Exactly solvable pieces for the spin-5/2 Heisenberg model on a bond-depleted body-centred cubic lattice, J = (1, 1, 1/2)

Spins 5/2 sit on an infinite body-centred cubic lattice with 3/8 of its bonds removed. Its 3D cell has four sites (A, B1 to B3), and B1(−1,0,−1) is B1 shifted by (−1,0,−1) cells. Each cell's ten bonds form three symmetry classes:
class 1, J₁ = 1: A–B1, A–B1(−1,0,−1), A–B2, A–B2(0,−1,1), A–B3, A–B3(−1,1,0) (making separate nets)
class 2, J₂ = 1: B1–B1(1,0,0), B2–B2(1,0,0), B3–B3(1,0,0) (making chains)
class 3, J₃ = 1/2: A–A(1,0,0) (making chains)
H = Σ J Sᵢ·Sⱼ counts each bond once, with ħ = 1. Bound the ground-state energy per site, e.

Decimal bounds are rounded outwards (lower ones down, upper ones up). Gaps and percentages come from the printed numbers.

Let cₖ be the mean of ⟨S·S⟩ over class k. The classes have 3/2, 3/4 and 1/4 bonds per site, so e = (3/2)c₁ + (3/4)c₂ + (1/8)c₃. An operator inequality on a small piece, averaged over its symmetry copies, constrains c₁, c₂ and c₃ in any state. Minimizing e under such constraints gives a lower bound. A piece's sites are numbered as listed, and a sum of spins shares its letter with its quantum number.

Single bonds allow −35/4 ≤ c₁, c₂, c₃ ≤ 25/4, so e ≥ −665/32, with the optimum c = (−35/4, −35/4, −35/4).

Stars.
(a) On the four-arm star {B1, A, B1(1,0,0), B1(−1,0,0), A(1,0,1)}, K = S₂+S₃+S₄+S₅ and T = S₁+K give S₁·K = (1/2)T(T+1) − (1/2)K(K+1) − 35/8, with minimum −55/2 at (K, T) = (10, 15/2) (next −25 at (9, 13/2), then −45/2 at (8, 11/2)). Its bonds 1–2, 1–5 (class 1) and 1–3, 1–4 (class 2) give 2c₁ + 2c₂ ≥ −55/2, which the last optimum's −35 violates.
(b) On the six-arm star {A, B1, B2, B3, B1(−1,0,−1), B2(0,−1,1), B3(−1,1,0)}, K = S₂+…+S₇ and T = S₁+K give S₁·K = (1/2)T(T+1) − (1/2)K(K+1) − 35/8, with minimum −40 at (K, T) = (15, 25/2) (next −75/2 at (14, 23/2), then −35 at (13, 21/2)). Its six bonds of class 1 give 6c₁ ≥ −40, which the last optimum's −105/2 violates.
(c) On the eight-arm star {A, B1, B2, B3, A(1,0,0), A(−1,0,0), B1(−1,0,−1), B2(0,−1,1), B3(−1,1,0)}, K = S₂+…+S₉ and T = S₁+K give S₁·K = (1/2)T(T+1) − (1/2)K(K+1) − 35/8, with minimum −105/2 at (K, T) = (20, 35/2) (next −50 at (19, 33/2), then −95/2 at (18, 31/2)). Its bonds 1–2, 1–3, 1–4, 1–7, 1–8, 1–9 (class 1) and 1–5, 1–6 (class 3) give 6c₁ + 2c₃ ≥ −105/2, which the last optimum's −70 violates.
By (a), (b) and (c), e = (3/8)(2c₁ + 2c₂) + (1/16)(6c₁) + (1/16)(6c₁ + 2c₃) ≥ −165/16 − 5/2 − 105/32 = −515/32, now at c = (−20/3, −85/12, −25/4).

Complete multipartite pieces.
(d) On the square {A, B1(1,0,0), B1, A(1,0,0)} (opposite corners first), K = S₁+S₂, L = S₃+S₄ and T = K+L give K·L = (1/2)T(T+1) − (1/2)L(L+1) − (1/2)K(K+1), with minimum −30 at (K, L, T) = (5, 5, 0) (next −29 at (5, 5, 1)). Its bonds 1–3, 2–4 (class 1), 2–3 (class 2) and 1–4 (class 3) give 2c₁ + c₂ + c₃ ≥ −30, which the last optimum's −80/3 satisfies.
They gain nothing, as c = (−20/3, −85/12, −25/4) still satisfies the one inequality kept for these pieces.

Trial states give upper bounds.
Put B1, B2 and B3 down and A up, reversing with each step along the first, second or third axis. Then 6 of 6, 3 of 3 and 1 of 1 bonds are antiparallel, so c = (−25/4, −25/4, −25/4) and e ≤ −475/32 = −14.84375.
On each antiparallel bond of class 1 or 2, with i up and j down, now apply exp(−2iθ SˣᵢSʸⱼ), and write s = sin θ, u = cos θ. These gates commute, and a partner of spin S shortens a site's mean spin by u^(2S). Summing 2S over a site's partners gives m = 30 (A) and 20 (B1, B2, B3). With g = uᵐ⁻¹, a gated bond's ⟨S·S⟩ is multiplied by gᵢgⱼ + s(gᵢ + gⱼ), and any other's by u^(2S) for each partner that its ends don't share:
  c₁ = −(25/4)u⁴⁸ − (25/4)su¹⁹ − (25/4)su²⁹
  c₂ = −(25/4)u³⁸ − (25/2)su¹⁹
  c₃ = −(25/4)u⁶⁰
At s = 0.04, c ≈ (−6.50485, −6.55516, −5.95686) and e ≤ −15.4182.

Each row keeps the pieces above it, except in the last column. Gaps run from the exact fractions above to the −15.4182 of the gated state, relative to its magnitude.
pieces added | inequalities kept for these pieces (the strongest for each left side) | e ≥ | gap | e ≥ from these and single bonds
single bonds | 6 | −20.7813 | 35% | −20.7813
stars | 10 | −16.0938 | 4.4% | −16.0938
complete multipartite pieces | 1 | −16.0938 | 4.4% | −20.1563
The last column also rests on:
  for complete multipartite pieces, e = (5/4)c₁ + (5/8)c₂ + (1/8)(2c₁ + c₂ + c₃) ≥ −175/16 − 175/32 − 15/4 = −645/32
Of the inequalities kept in all rows together, seven aren't printed above, as no bound in the table needs them.

So −16.0938 ≤ e ≤ −15.4182. The gated state leaves slack 1.3800 in (a), 0.9709 in (b) and 1.5572 in (c). Multiplied by 3/8, 1/16 and 1/16, that is 77%, 9% and 14% of the gap of 0.6756. With e ≤ −15.4182, the inequalities above force −6.667 ≤ c₁ ≤ −5.349; −8.401 ≤ c₂ ≤ −6.182; c₃ ≤ −0.845.

Varying J₂ alone also uses:
  c₁ + 2c₂ ≥ −85/4, from equal weights on the three-arm star {B1, A, B1(1,0,0), B1(−1,0,0)}
The bound is then a broken line:
J₂ | optimal c | e ≥
0 to 3/2 | (−20/3, −85/12, −25/4) | −345/32 − (85/16)J₂
3/2 to 2 | (−25/4, −15/2, −15/2) | −165/16 − (45/8)J₂